The first light-hole miniband of a GaAs/AlGaAs superlattice with five layers in 37.5 nm

At zero in-plane momentum, a light hole's envelope u(z) has H = −(d/dz) p (d/dz) + V, with p = (38.1/m) meV nm² for a relative mass m. These model layers repeat without end:

layer | material | d (nm) | V (meV) | m
1 | Al0.2Ga0.8As | 4 | 100 | 0.11
2 | GaAs | 12 | 0 | 0.09
3 | Al0.1Ga0.9As | 5 | 50 | 0.1
4 | Al0.2Ga0.8As | 1.5 | 100 | 0.11
5 | GaAs | 15 | 0 | 0.09

Enclose miniband 1 for all Bloch vectors, in meV.

All bounds are rounded outwards (lower ones down, upper ones up). Widths, gaps and percentages come from the printed bounds.

A free (Neumann) cut lets u jump, so it can only lower the levels. A hard (Dirichlet) one forces u = 0, and can only raise them. Neither leaves any dependence on the Bloch vector. Cutting all five interfaces leaves boxes with levels V + p(jπ/d)², from j = 0 if free and j = 1 if hard. Here p ≈ 346.4, 423.3, 381.0, 346.4, 423.3 and pπ²/d² ≈ 213.7, 29.01, 150.4, 1519, 18.57. Rounded outwards, the free levels start 0, 0 and the hard ones 19, 30.

Cutting through the middles of layers 1 and 4 leaves two wells.

between layers | lowest free levels ≥ | lowest hard levels ≤
1 and 4 | 12.65 | 14.71
4 and 1 | 7.77, 33.93 | 13.39, 53.60

Sorted, these put miniband 1 in [7.77, 13.39] and miniband 2 above 12.65, which doesn't separate them.

Each level is certified by a count. A layer's solution with end values u and w gives ⟨H − E⟩ = a(u² + w²) − 2buw, where q = √(|E − V|/p), a = pq cot qd and b = pq/sin qd (hyperbolic if E < V). Adding these forms gives an exact Schur complement, a cyclic matrix in which neighbouring interfaces couple by −b (the last by +b if u is antiperiodic). So the levels below E number Σ ⌊qd/π⌋, over layers with E > V, plus that matrix's negative pivots (Wittrick–Williams).

By Floquet theory the bottom of miniband 1 is the first periodic level. At E = 10.23, with p and q unrounded in the later columns:

layer | E − V | q | qd | a | b
1 | −89.77 | 0.5091 | 2.036 | 182.442 | 46.820
2 | 10.23 | 0.1555 | 1.865 | −19.970 | 68.771
3 | −39.77 | 0.3231 | 1.615 | 133.226 | 50.958
4 | −89.77 | 0.5091 | 0.764 | 274.141 | 209.905
5 | 10.23 | 0.1555 | 2.332 | −62.671 | 90.875

From the interface before layer 1, the diagonal is 119.771, 162.472, 113.256, 407.367, 211.470 and the corner entry −90.875. These rounded entries have pivots 120, 144, 80.5, 375, 0.41, of the same signs as the exact ones, so the count is 0 + 0 = 0 and the bottom is above 10.23.

The top of miniband 1 is the first antiperiodic level. At E = 10.63:

layer | E − V | q | qd | a | b
1 | −89.37 | 0.5080 | 2.032 | 182.092 | 46.936
2 | 10.63 | 0.1585 | 1.902 | −23.033 | 70.927
3 | −39.37 | 0.3215 | 1.607 | 132.727 | 51.151
4 | −89.37 | 0.5080 | 0.762 | 273.955 | 209.992
5 | 10.63 | 0.1585 | 2.377 | −69.924 | 96.899

From the interface before layer 1, the diagonal is 112.168, 159.059, 109.694, 406.682, 204.031 and the corner entry 96.899. These rounded entries have pivots 112, 139, 73.6, 371, −0.40, of the same signs as the exact ones, so the count is 0 + 1 = 1 and the top is below 10.63.

Bisecting on the same count gives the levels for each choice of cut:

cut at | bottom ≥ | top ≤ | excess over the last row's width | time
every interface | 0 | 19 | 4772% | –
every barrier | 7.77 | 13.39 | 1341% | 0.1 s
middle of layer 1 only | 9.97 | 11.14 | 200% | 60 ms on average
middle of layer 2 only | 10.223 | 10.632 | 4.9% | –
middle of layer 3 only | 10.235 | 10.743 | 30% | –
middle of layer 4 only | 8.13 | 12.21 | 946% | –
middle of layer 5 only | 10.21 | 13.56 | 759% | –
no cut | 10.235 | 10.625 | – | 61 ms

The free cut in layer 4 loses about 2.1 at the bottom. Adding γu² just after it and subtracting γu² just before it changes nothing in the uncut crystal, but makes the bound 9.608 at γ = 63, 10.214 at γ = 130 and −92.946 at γ = 250 meV nm. These γ are chosen from the uncut crystal's edge state, as about half, once and twice its p(du/dz)/u ≈ 125 there.

With no cut, the bottom is also at most 10.236 and the top at least 10.624, so the width lies in [0.388, 0.390]. Miniband 2 starts in [13.557, 13.558], so the gap above lies in [2.932, 2.934].